A lower bound from overlapping impurity models for a 15-site piece of the square lattice in the Hubbard model

The sites, with one orbital each, lie on a square grid:

     1
 2   3   4   5
 6   7   8   9  10
            11  12  13
                14  15

The 19 nearest-neighbour bonds are 2–3–4–5, 6–7–8–9–10, 11–12–13, 14–15, 1–3, 2–6, 3–7, 4–8, 5–9, 9–11, 10–12, 12–14 and 13–15. The Hamiltonian is H = −t Σ hᵢⱼ + U Σ nᵢ↑nᵢ↓, where hᵢⱼ = Σσ (c†ᵢσ cⱼσ + h.c.) hops along a bond. Here t = 1 and U = 2, so energies are in units of t.

We bound E₀, the lowest energy of this finite lattice model with 13 electrons, by writing H as small impurity models plus free electrons.

Bounds are rounded outwards (lower ones down, upper ones up). Gaps and their percentages come from the printed numbers.

The one-electron levels are ±2.814, ±2.414, ±1.800, ±1.090, ±0.810, ±0.414 and 0 (three times), so 13 free electrons leave an open shell, with one in the three orbitals at 0. The best determinant found, with Sᶻ = 3/2, gives −13.336 and a matrix-product state of bond dimension 320 gives E₀ ≤ −14.076. The difference, 0.740, serves as the correlation energy.

Let P be the spin-summed density matrix of free electrons at a temperature τ. For τ = 0.3, the best of seven tried for single sites, the chemical potential is −0.25 and the occupations, each rounded from its full value, are over 1.99 (×2), 1.99, 1.89, 1.74, 1.27, 0.61 (×3), 0.20, 0.06, 0.02 and under 0.01 (×3). In P, site i is tied to just one other orbital, its bath fᵢ ∝ Σ Pᵢⱼcⱼ over j ≠ i. Since 2n↑n↓ = (n − 1)² + (n − 1), we take from H, for each site, the two-orbital piece (nᵢ − 1)² − vΣσ(c†ᵢσfᵢσ + h.c.) + a(nᵢ − 1) + b(Σσ f†ᵢσfᵢσ − 1), with fᵢ normalized. What remains has no interaction, and the lowest energies of all the parts add up to a lower bound, although the fᵢ overlap. A piece's lowest energy is taken over all electron numbers. Below, fᵢ is row i of 100P, rounded and without its smallest entries, for the first of the equivalent sites; v, a and b are tuned; and the slack is the piece's mean in the symmetry-averaged trial state less its bound.

sites | fᵢ ∝ | v | a | b | energy ≥ | slack
1 | 66c₃ − 25c₆ − 15c₈ − 9c₅ + 8c₄ + 6c₂ − 6c₉ + 5c₁₀ + 5c₁₁ + 4c₁₂ − 3c₁₅ | 0.22 | 0.43 | 0.11 | −0.1776 | 0.072
2 | 62c₆ + 41c₃ − 26c₈ + 10c₇ + 6c₁ + 5c₅ + 4c₁₀ + 4c₁₁ − 3c₉ + 3c₁₂ | 0.27 | 0.49 | 0.16 | −0.2553 | 0.121
3 | 66c₁ + 42c₄ + 41c₂ + 26c₇ − 14c₉ + 6c₁₂ + 5c₆ − 4c₁₅ | 0.65 | 0.55 | 0.38 | −0.8978 | 0.058
4 | 57c₅ + 42c₃ + 38c₈ − 21c₆ − 13c₁₀ − 13c₁₁ + 8c₁ + 8c₉ − 7c₁₂ + 6c₁₅ + 5c₁₃ + 5c₁₄ + 3c₇ | 0.36 | 0.3 | −0.09 | −0.4011 | 0.104
5 | 57c₄ + 44c₉ − 25c₇ − 13c₁₂ − 9c₁ + 9c₈ + 8c₁₅ − 7c₆ + 5c₂ | 0.23 | 0.51 | 0.12 | −0.1977 | 0.129
6 | 62c₂ + 51c₇ − 25c₁ − 21c₄ − 7c₅ + 5c₃ + 4c₈ | 0.37 | 0.3 | 0.03 | −0.4048 | 0.078
7 | 58c₈ + 51c₆ + 26c₃ − 25c₅ + 10c₂ − 4c₁₀ − 4c₁₁ + 3c₄ | 0.37 | 0.44 | 0.16 | −0.4057 | 0.102
8 | 58c₇ + 38c₄ + 38c₉ − 26c₂ − 15c₁ − 10c₁₂ + 9c₅ + 6c₁₅ + 4c₆ | 0.38 | 0.28 | −0.05 | −0.4275 | 0.096
9 | 44c₅ + 44c₁₀ + 44c₁₁ + 38c₈ − 14c₃ − 10c₁₃ − 10c₁₄ + 8c₄ + 8c₁₂ − 8c₁₅ − 6c₁ − 3c₂ | 0.45 | 0.27 | −0.23 | −0.5729 | 0.117
10, 11 | 46c₁₂ + 44c₉ + 18c₁₁ − 17c₁₅ − 13c₄ + 5c₁ + 4c₂ − 4c₇ | 0.18 | 0.49 | −0.14 | −0.1597 | 0.147
12 | 46c₁₀ + 46c₁₁ + 39c₁₃ + 39c₁₄ − 13c₅ − 10c₈ + 10c₁₅ + 8c₉ − 7c₄ + 6c₃ + 4c₁ + 3c₂ | 0.43 | 0.22 | −0.3 | −0.5415 | 0.124
13, 14 | 56c₁₅ + 39c₁₂ + 19c₁₄ − 10c₉ + 5c₄ | 0.21 | 0.47 | −0.18 | −0.2064 | 0.122
15 | 56c₁₃ + 56c₁₄ − 17c₁₀ − 17c₁₁ + 10c₁₂ + 8c₅ − 8c₉ + 6c₄ + 6c₈ − 4c₃ − 3c₁ | 0.36 | 0.51 | 0 | −0.4194 | 0.082

The 15 pieces add up to at least −5.4335. H's one-body matrix less theirs has eigenvalues e = −2.287, −1.685, −1.197, −0.670, −0.573 (three times), −0.569 (twice), −0.568, −0.460, 0.094, 0.649, 1.298 and 1.811, and the remainder is Σ e(n − 1) over those orbitals, plus (U/2)(13 − 15) = −2. With 13 electrons Σ e(n − 1) is at least −8.672, so E₀ ≥ −2 − 8.672 − 5.4335 = −16.1055. The 15 pieces' slacks add up to 1.621, which is 80% of the 2.0295 between this and the upper bound.

With P unrounded, τ sets how far the baths reach. A piece can also be a bond with its baths (orthogonalized to it and each other), any one-body terms and tuned shares of U. Each bound is found and verified in about 0.2 s for sites and 1.4 s for bonds, and gaps are shares of the correlation energy.

τ | neighbours' share of Σ Pᵢⱼ², i ≠ j | E₀ ≥ from 15 sites | gap | E₀ ≥ from 19 bonds | gap
0.1 | 79% | −16.190 | 286% | −15.298 | 165%
0.2 | 84% | −16.100 | 274% | −15.285 | 163%
0.3 | 88% | −16.086 | 272% | −15.239 | 157%
0.5 | 93% | −16.200 | 287% | −15.142 | 144%
0.7 | 96% | −16.362 | 309% | −15.117 | 141%
1 | 98% | −16.538 | 333% | −15.144 | 144%
2 | 99.6% | −16.718 | 357% | −15.230 | 156%

Without baths, the bounds and gaps are −18.685 (623%) for sites, −17.533 (467%) for bonds, −16.781 (366%) for triples and −15.577 (203%) for connected sets of four. At best, −15.117 ≤ E₀ ≤ −14.076. At other U, the best of those temperatures give:

U | best determinant | E₀ ≤ | τ | E₀ ≥ from sites | gap | τ | E₀ ≥ from bonds | gap
0.5 | −17.288 | −17.347 | 0.1 | −17.667 | 542% | 0.1 | −17.505 | 268%
1 | −15.902 | −16.136 | 0.1 | −16.947 | 347% | 0.1 | −16.554 | 179%
4 | −9.792 | −11.314 | 0.7 | −14.885 | 235% | 1 | −12.965 | 108%
8 | −6.683 | −8.601 | 2 | −13.413 | 251% | 1 | −10.954 | 123%